Sums of squares for a spin-½ chain with XXX, X and Z terms

Each site n ∈ ℤ has a spin ½, with Pauli matrices Xₙ, Yₙ, Zₙ, and

H = Σₙ [−XₙXₙ₊₁Xₙ₊₂ − Xₙ − 1.5 Zₙ].

Bound the ground-state energy per site, e, by writing H as a constant plus squares.

Bounds are rounded outwards (lower ones down, upper ones up). Gaps come from the printed numbers.

Term by term, e ≥ −3.5. Anticommuting terms do better: (−X₁X₂X₃ − 1.5Z₁)² = 3.25, which leaves −X₁, so e ≥ −√3.25 − 1 ≥ −2.803.

A square A†A has a nonnegative mean, and a Pauli string's lies in [−1, 1]. Write ≃ for equality once summed over translates.
A = 3 + 4iY₁ − 5Z₁ has A†A = 50 − 40X₁ − 30Z₁.
B = 5 − 3Z₂ − 4X₁X₂X₃ has B†B = 50 − 30Z₂ − 40X₁X₂X₃ ≃ 50 − 30Z₁ − 40X₁X₂X₃.
The summand of H is then ≃ 0.025 A†A + 0.025 B†B − 2.5, so e ≥ −2.5.

A better choice:
C = 5 + Z₂ + 6iY₃ − 8Z₃ − 2X₁X₂X₃ has C†C = 130 + 10Z₂ − 96X₃ − 80Z₃ − 16Z₂Z₃ − 20X₁X₂X₃ + 24X₁X₂Z₃ ≃ 130 − 96X₁ − 70Z₁ − 16Z₁Z₂ − 20X₁X₂X₃ + 24X₁X₂Z₃.
D = 10 − 4Z₁ − 4Z₂ − 3iY₃ − 8X₁X₂X₃ has D†D = 205 − 80Z₁ − 80Z₂ + 32Z₁Z₂ − 160X₁X₂X₃ − 48X₁X₂Z₃ ≃ 205 − 160Z₁ + 32Z₁Z₂ − 160X₁X₂X₃ − 48X₁X₂Z₃.
The summand of H is then ≃ 0.01 C†C + 0.005 D†D − 2.325 − 0.04 X₁, so e ≥ −2.325 − 0.04 = −2.365.

A better choice:
E = 8Z₁ − 3X₂ + 2Z₂ − 7Y₁Y₂ − 10Z₁Z₂ − 4iY₁X₂X₃ has E†E = 242 − 40Z₁ − 160Z₂ − 140X₁X₂ − 48Z₁X₂ + 32Z₁Z₂ + 56Z₂X₃ − 64X₁X₂X₃ + 16Y₁Y₂X₃ ≃ 242 − 200Z₁ − 140X₁X₂ + 8Z₁X₂ + 32Z₁Z₂ − 64X₁X₂X₃ + 16Y₁Y₂X₃.
F = 10 − 7X₂ − 6Z₂ − X₂X₃ + 4X₃X₄ + iY₁X₂X₃ − 4X₂X₃X₄ has F†F = 219 − 172X₂ − 120Z₂ + 14X₃ + 8X₄ − 20X₂X₃ + 136X₃X₄ − 8X₂X₄ + 12Y₁Y₂X₃ − 136X₂X₃X₄ − 48Z₂X₃X₄ ≃ 219 − 150X₁ − 120Z₁ + 116X₁X₂ − 8X₁X₃ − 136X₁X₂X₃ + 12Y₁Y₂X₃ − 48Z₁X₂X₃.
G = 5 − 3X₂ − 2Z₂ − Z₁Z₂ − X₂X₃X₄ has G†G = 40 + 4Z₁ − 30X₂ − 20Z₂ − 10Z₁Z₂ + 6X₃X₄ − 10X₂X₃X₄ ≃ 40 − 30X₁ − 16Z₁ + 6X₁X₂ − 10Z₁Z₂ − 10X₁X₂X₃.
J = 2 + 5Z₁ − X₂ − Z₂ − Z₁Z₂ + 6X₂X₃ − 10X₁X₂X₃ − 8iY₁X₂X₃ has J†J = 232 − 120X₁ − 138Z₁ − 4X₂ − 14Z₂ − 12X₃ − 10Z₁X₂ − 14Z₁Z₂ + 24X₂X₃ + 20X₁X₃ − 120X₁X₂X₃ − 36Y₁Y₂X₃ + 60Z₁X₂X₃ ≃ 232 − 136X₁ − 152Z₁ + 24X₁X₂ − 10Z₁X₂ − 14Z₁Z₂ + 20X₁X₃ − 120X₁X₂X₃ − 36Y₁Y₂X₃ + 60Z₁X₂X₃.
The summand of H is then ≃ 0.00325 E†E + 0.00305 F†F + 0.0069 G†G + 0.00246 J†J − 2.30117 − 0.00094 X₁ + 0.00032 Z₁ + 0.00076 X₁X₂ − 0.0014 Z₁X₂ − 0.00056 Z₁Z₂ − 0.0248 X₁X₃ − 0.013 X₁X₂X₃ − 0.00004 Y₁Y₂X₃ − 0.0012 Z₁X₂X₃, so e ≥ −2.34419, after subtracting the sizes of the leftover strings.

Matrix-product states of bond dimension χ give e ≤ −2.29767 (χ = 2) and −2.298137 (χ = 4 to 32). From its unrounded means, the best has ⟨E†E⟩ = 2.24, ⟨F†F⟩ = 2.75, ⟨G†G⟩ = 1.2 and ⟨J†J⟩ = 4.26. With their weights these contribute 0.0073 + 0.0084 + 0.0083 + 0.0105 = 0.0345 to its excess of about 0.0461 over −2.34419, and the leftover strings the rest. The best product state found has −2.286574, which puts the correlation energy at about 0.011563. Gaps to −2.298137 below are fractions of that.

A semidefinite program finds the best squares built from all strings, of limited length, in a window of sites, with leftover terms of H bounded by their size:

most factors | most sites spanned | window | strings | e ≥ | gap | time
1 | 1 | 4 | 13 | −2.803 | 44× | 0.01 s
1 | 1 | 12 | 37 | −2.803 | 44× | 0.02 s
2 | 2 | 4 | 40 | −2.3024 | 37% | 0.03 s
2 | 2 | 10 | 112 | −2.29857 | 3.7% | 0.3 s
2 | 3 | 6 | 100 | −2.29840 | 2.3% | 0.2 s
3 | 3 | 4 | 112 | −2.3023 | 36% | 0.1 s
3 | 3 | 6 | 208 | −2.29840 | 2.3% | 2 s
2 | 3 | 10 | 184 | −2.298161 | 0.21% | 2 s

So −2.298161 ≤ e ≤ −2.298137. The lower bound comes from the row (2, 3, 10), by a separate certificate that is not printed.

uncertified mean | best row's optimum | trial state
XₙXₙ₊₁Xₙ₊₂ | 0.767 | 0.767
Xₙ | 0.901 | 0.901
Zₙ | 0.420 | 0.420
XₙXₙ₊₁ | 0.829 | 0.829
ZₙXₙ₊₁ | 0.353 | 0.353
ZₙZₙ₊₁ | 0.235 | 0.235
XₙXₙ₊₂ | 0.819 | 0.819
YₙYₙ₊₁Xₙ₊₂ | −0.063 | −0.063
ZₙXₙ₊₁Xₙ₊₂ | 0.316 | 0.317